Temple's bound for H₅⁴⁺ as a piece of the body-centred cubic lattice

Nuclei 1–5, each of charge 1, are fixed at (0,0,1), (0,0,3), (1,1,0), (1,1,2) and (1,1,4), in units of 3/√3. An electron in ℝ³, at distances r₁, …, r₅ from them, has H = −½Δ − 1/r₁ − … − 1/r₅ in atomic units. We enclose its ground energy E from a trial function's mean ⟨H⟩ and variance σ².

Bounds are rounded outwards (lower ones down, upper ones up), and gaps come from the printed numbers. Each basis's ⟨H⟩ and Eckart's numerator are rounded up, and ρ and Eckart's denominator down.

The point group C₂v makes the sites within {1,2} and {3,5} equivalent. The distances, which the sums use unrounded, are
site | to 1 | to 2 | to 3 | to 4 | to 5 | others' charge/distance, summed | ⟨H⟩ in its 1s orbital
1 | 0 | 3.46 | 3 | 3 | 5.74 | 1.13 | −1.62
3 | 3 | 5.74 | 0 | 3.46 | 6.93 | 0.940 | −1.44
4 | 3 | 3 | 3.46 | 0 | 3.46 | 1.24 | −1.73

The ground state has no node, so the group leaves it unchanged, and all trial functions below are invariant too. If ρ is at most the next level of that symmetry, then ⟨(H−E)(H−ρ)⟩ ≥ 0, so E ≥ ⟨H⟩ − σ²/(ρ − ⟨H⟩) once ⟨H⟩ < ρ. Birman–Schwinger with N Sturmian shells on each of the 5 sites and a bounded tail certifies these floors under the first three such levels:
N | lowest | second | third | time
2 | −2.76 | −2.72 | −2.71 | 10 ms
4 | −1.95 | −1.72 | −1.70 | 20 ms
6 | −1.87 | −1.57 | −1.49 | 40 ms
8 | −1.86 | −1.54 | −1.43 | 80 ms
12 | −1.85 | −1.53 | −1.41 | 1.1 s
14 | −1.847 | −1.522 | −1.403 | 2.7 s
So take ρ = −1.53.

As a first trial function u, add up
5e^(−0.4rᵢ²) + 4e^(−2.5rᵢ²) for i = 1,2;
2e^(−0.4rᵢ²) + e^(−2.5rᵢ²) for i = 3,5;
e^(−0.08r₄²) + 10e^(−0.4r₄²) + 7e^(−2.5r₄²).
With T = −½Δ and V = T − H, normalized u has ⟨T⟩ = 0.443, ⟨V⟩ = 2.248, ‖Tu‖² = 0.772, 2⟨Tu,Vu⟩ = 3.151 and ⟨V²⟩ = 5.920. So ⟨H⟩ is in [−1.806, −1.805] and σ² = ‖Hu‖² − ⟨H⟩² ≈ 0.772 − 3.151 + 5.920 − 3.259, from unrounded integrals, is at most 0.283, which gives E ≥ −1.806 − 0.283/0.275 ≥ −2.84.

Now give each site Gaussians with exponents 0.02×2.5ʲ, j = 0–31 for s, 1–10 for p, 1–6 for d and 2–4 for f, and keep their combinations of that symmetry; the interval integrals take 4.9 s. Temple uses the Ritz vector, and Lehmann's bound is Temple's maximized over the basis, which grows in j or in angular momentum, whichever gives the smaller σ². The split is the percentage of σ² within 0.12 of a site, from 0.12 to 1.2, and beyond 1.2 (uncertified).
basis | size | ⟨H⟩ | σ² ≤ | split | Temple | Lehmann | its gap/(−E)
s, j≤3 | 12 | −1.768 | 0.296 | 33/52/15 | −3.02 | −2.89 | 61%
s, j≤6 | 21 | −1.816 | 0.227 | 74/17/9 | −2.61 | −2.47 | 35%
s, j≤10 | 33 | −1.818 | 0.0739 | 55/17/28 | −2.08 | −2.05 | 13%
s, j≤15 | 48 | −1.818 | 0.0380 | 13/32/55 | −1.95 | −1.93 | 6.1%
sp, j≤15 | 98 | −1.8440 | 0.00631 | 61/11/28 | −1.865 | −1.864 | 1.1%
sp, j≤20 | 113 | −1.84400 | 0.00291 | 16/24/60 | −1.8533 | −1.8524 | 0.46%
spd, j≤20 | 161 | −1.84486 | 0.000661 | 60/13/27 | −1.8470 | −1.8468 | 0.11%
spd, j≤25 | 176 | −1.844864 | 0.000309 | 15/28/57 | −1.84585 | −1.84563 | 0.042%
spdf, j≤25 | 206 | −1.844904 | 9.48×10⁻⁵ | 47/20/33 | −1.84521 | −1.84515 | 0.013%
spdf, j≤31 | 224 | −1.844904 | 5.72×10⁻⁵ | 11/33/56 | −1.84509 | −1.84503 | 0.0068%
In the last row Temple's bound is 5.72×10⁻⁵/0.315 ≈ 0.00018 under ⟨H⟩, and beats the Sturmian floor −1.847.

Raising the top exponent from 4.9 to 191 divides σ² by 3.1 and lifts Temple's bound by 0.53, while the unrounded ⟨H⟩ moves by 0.002. A missing cusp costs variance in proportion to (charge × ψ)² at the site. The best ψ has |ψ| = 0.24 at {1,2}, |ψ| = 0.082 at {3,5} and |ψ| = 0.41 at {4}, which, counting every site, predicts shares of 39%, 4% and 57% (rounded to total 100%); within 0.12 of the sites, the row s, j≤6 has 36%, 5% and 59% (rounded to total 100%).

Leaving out some of the 224 functions moves the two unrounded bounds as follows:
left out | ⟨H⟩ rises by | Lehmann falls by
j>10 | 7.3×10⁻⁶ | 0.11
exponents up to 0.05 | 3.2×10⁻⁷ | 3.7×10⁻⁶
p | 0.0013 | 0.013
d | 0.00072 | 0.0052
f | 4.1×10⁻⁵ | 0.00048
those on {1,2} | 0.025 | 0.016
those on {3,5} | 0.0033 | 0.0072
those on {4} | 0.039 | 0.021

The second level's floor from N = 2, −2.72, is under E itself and can't serve as ρ. With ρ = −1.72 from N = 4, Temple's last gap would be 0.00046 in place of 0.00018. Ignoring symmetry, ρ couldn't exceed the first excited level, about −1.614 (uncertified), which would widen the gap at least 1.3-fold. Lehmann's method with two levels under ρ = −1.41 gives E ≥ −1.84500. Its floor for the second level of this symmetry, with the second Ritz value, puts that level in [−1.51802, −1.51781], which is [0.32688, 0.32719] above E. By Eckart's inequality, at most (⟨H⟩ − E)/(ρ − E) ≤ 9.6×10⁻⁵/0.315 ≤ 0.00031 of the last Ritz vector's squared norm lies outside the true state. Altogether −1.845 ≤ E ≤ −1.844904.